From density inequalities to an energy bound: Gd⁶⁺

The gadolinium ion Gd⁶⁺ has 58 electrons and a fixed nucleus, with H = Σᵢ(−½∇ᵢ² − 64/rᵢ) + W (continuum, nonrelativistic, atomic units), where W sums 1/rᵢⱼ over 1653 pairs. A state with density ρ has kinetic energy T ≥ K∫ρ^(5/3) with K = 2.235 (Lieb–Thirring, with Frank, Hundertmark, Jex and Nam's constant), and ⟨W⟩ ≥ D(ρ) − C∫ρ^(4/3) with C = 1.68 (Lieb–Oxford), where D is the Hartree energy. Use them to bound Gd⁶⁺'s lowest energy E.

Bounds are rounded outwards (lower ones down, upper ones up). Gaps and percentages come from the printed numbers.

The Hartree–Fock determinant [Kr] 4d¹⁰ 4f⁷ 5s² 5p³ ¹¹S gives E ≤ −10811. It has T = 10812 against K∫ρ^(5/3) = 7990, and a repulsion 235 below its Hartree energy against the allowance C∫ρ^(4/3) = 509 (ρ spherically averaged). So Lieb–Thirring gives away 2822, or 26% of T, and Lieb–Oxford 274.

Without W, Lieb–Thirring gives E ≥ −1.471 × 64² × 58^(1/3) ≥ −23323, where the exact shells give −64²(2/2 + 8/8 + 18/18 + 30/32) ≥ −16128. To keep W, use D(ρ) ≥ ∫Vρ − D(σ), which drops D(ρ − σ) ≥ 0. Here σ is a sum of Gaussians of charges q and radii a, with the potential V = Σq erf(r/a)/r. Then E ≥ 58μ − D(σ) + ∫min[Kρ^(5/3) − Cρ^(4/3) − (64/r − V + μ)ρ], minimized over ρ at each point. With (q, a) = (1.3, 0.01), (7.5, 0.05), (21, 0.16), (27.8, 0.49) and μ = −5, E ≥ −16850. That is still 722 below the bare shells.

Instead, apply Lieb–Thirring only to a share ε of T, just to tame the concave term, and keep the rest exact. As f(ρ) = εKρ^(5/3) − Cρ^(4/3) ≥ −C²ρ/(4εK), that costs about εT + 58C²/(4εK) = 10812ε + 18.3/ε, which suggests ε ≈ 0.041. The full bound is best at ε = 0.04, which leaves 58 electrons in h = −0.48∇² − 64/r + V − C²/(0.16K), a shift of about 7.89. Then (q, a) = (1.2, 0.013), (5.5, 0.054), (16.7, 0.16), (22.9, 0.47), (11.7, 1.1) gives D(σ) ≤ 4113.45 (the unrounded sum of self-energies near 44.2, 223, 695, 445, 49.6 and cross terms near 134, 141, 65.9, 14.4, 614, 300, 65.9, 869, 198, 253) and, per electron, the lower bounds 1s² −1791.16, 2s² −291.39, 2p⁶ −276.95, 3s² −72.07, 3p⁶ −65.78, 3d¹⁰ −54.14, 4s² −22.65, 4p⁶ −20.24, 4d¹⁰ −15.98, 5s² −11.78, 5p⁶ −11.06, 4f⁴ −10.85, so E ≥ −7366.88 − 4113.45 ≥ −11481.

A better line under f is a tangent to its convex envelope g, taken at the local value of σ: f(ρ) ≥ g(σ) + g′(σ)(ρ − σ). For ε = 0.059, g = f above ρ = (C/(2εK))³ = 258, where the determinant has about 15 electrons. Now h = −0.4705∇² − 64/r + V + g′(σ), with (q, a) = (0.17, 0.007), (1.2, 0.016), (5.5, 0.057), (16.6, 0.16), (23.4, 0.47), (11.2, 1.1). The tables give its terms at a few radii (adding V's parts as rounded), and then its filled levels beside the unscreened ones.

r | σ | V | g′(σ)
0.01 | 53100 | 16 + 75 + 108 + 117 + 56 + 11 = 383 | 226
0.03 | 6350 | 6 + 40 + 100 + 116 + 56 + 11 = 329 | 33.9
0.1 | 778 | 2 + 12 + 54 + 103 + 55 + 11 = 237 | −2.01
0.3 | 50 | 0.6 + 4.0 + 18.3 + 54.9 + 49.4 + 11.2 = 138.4 | −5.35
1 | 1.1 | 0.2 + 1.2 + 5.5 + 16.6 + 23.3 + 9.0 = 55.8 | −5.35
3 | under 0.001 | 0.06 + 0.40 + 1.83 + 5.53 + 7.80 + 3.73 = 19.35 | −5.35

subshell | electrons | −64²/(1.882n²) | determinant's orbital energy | level ≥
1s | 2 | −2176 | −1750 | −1708.87
2s | 2 | −544 | −285 | −281.60
2p | 6 | −544 | −271 | −269.38
3s | 2 | −242 | −66.8 | −68.65
3p | 6 | −242 | −60.4 | −63.06
3d | 10 | −242 | −48.7 | −52.44
4s | 2 | −136 | −16.2 | −19.85
4p | 6 | −136 | −13.6 | −17.60
4d | 10 | −136 | −9.03 | −13.52
5s | 2 | −87.1 | −4.37 | −9.18
5p | 6 | −87.1 | −3.78 | −8.50
4f | 4 | −136 | −3.75 | −8.38

With D(σ) ≤ 4151.45 (the unrounded sum of self-energies near 1.65, 35.9, 212, 687, 465, 45.5 and cross terms near 13.2, 18.4, 19.9, 9.55, 1.95, 126, 140, 67.4, 13.8, 607, 307, 63.1, 883, 189, 247) and ∫[σg′(σ) − g(σ)] ≤ 182.01, E ≥ −7020.66 − 4151.45 − 182.01 ≥ −11355. Other shares, with σ refitted, give:

ε | constant shift: E ≥ | tangent: E ≥ | gain
0.01 | −12520 | −12520 | none
0.03 | −11520 | −11474 | 46
0.1 | −11941 | −11419 | 522
0.2 | −13319 | −11716 | 1603

Evaluating each step in the determinant splits the gap (uncertified):

step | constant, ε = 0.04 | tangent, ε = 0.059
Lieb–Oxford | 274 | 274
Lieb–Thirring on εT | 113 | 166
replacing f by a line | 268 | 92
D(ρ − σ) | 2 | 2
the rest (orbital relaxation, mesh and rounding) | 13 | 10

The pointwise, constant and tangent bounds miss the determinant by 56%, 6.2% and 5.0% of its energy. In the last, Lieb–Oxford causes 50% of the gap. The bound −11355 closes 90% of the bare shells' gap. Onsager's smearing, which needs no share of T, gives the best bound, E ≥ −11035. The pointwise, constant and tangent bounds took 0.4, 1 and 6 seconds, but the constant one started from the σ of Onsager's bound, which took 7.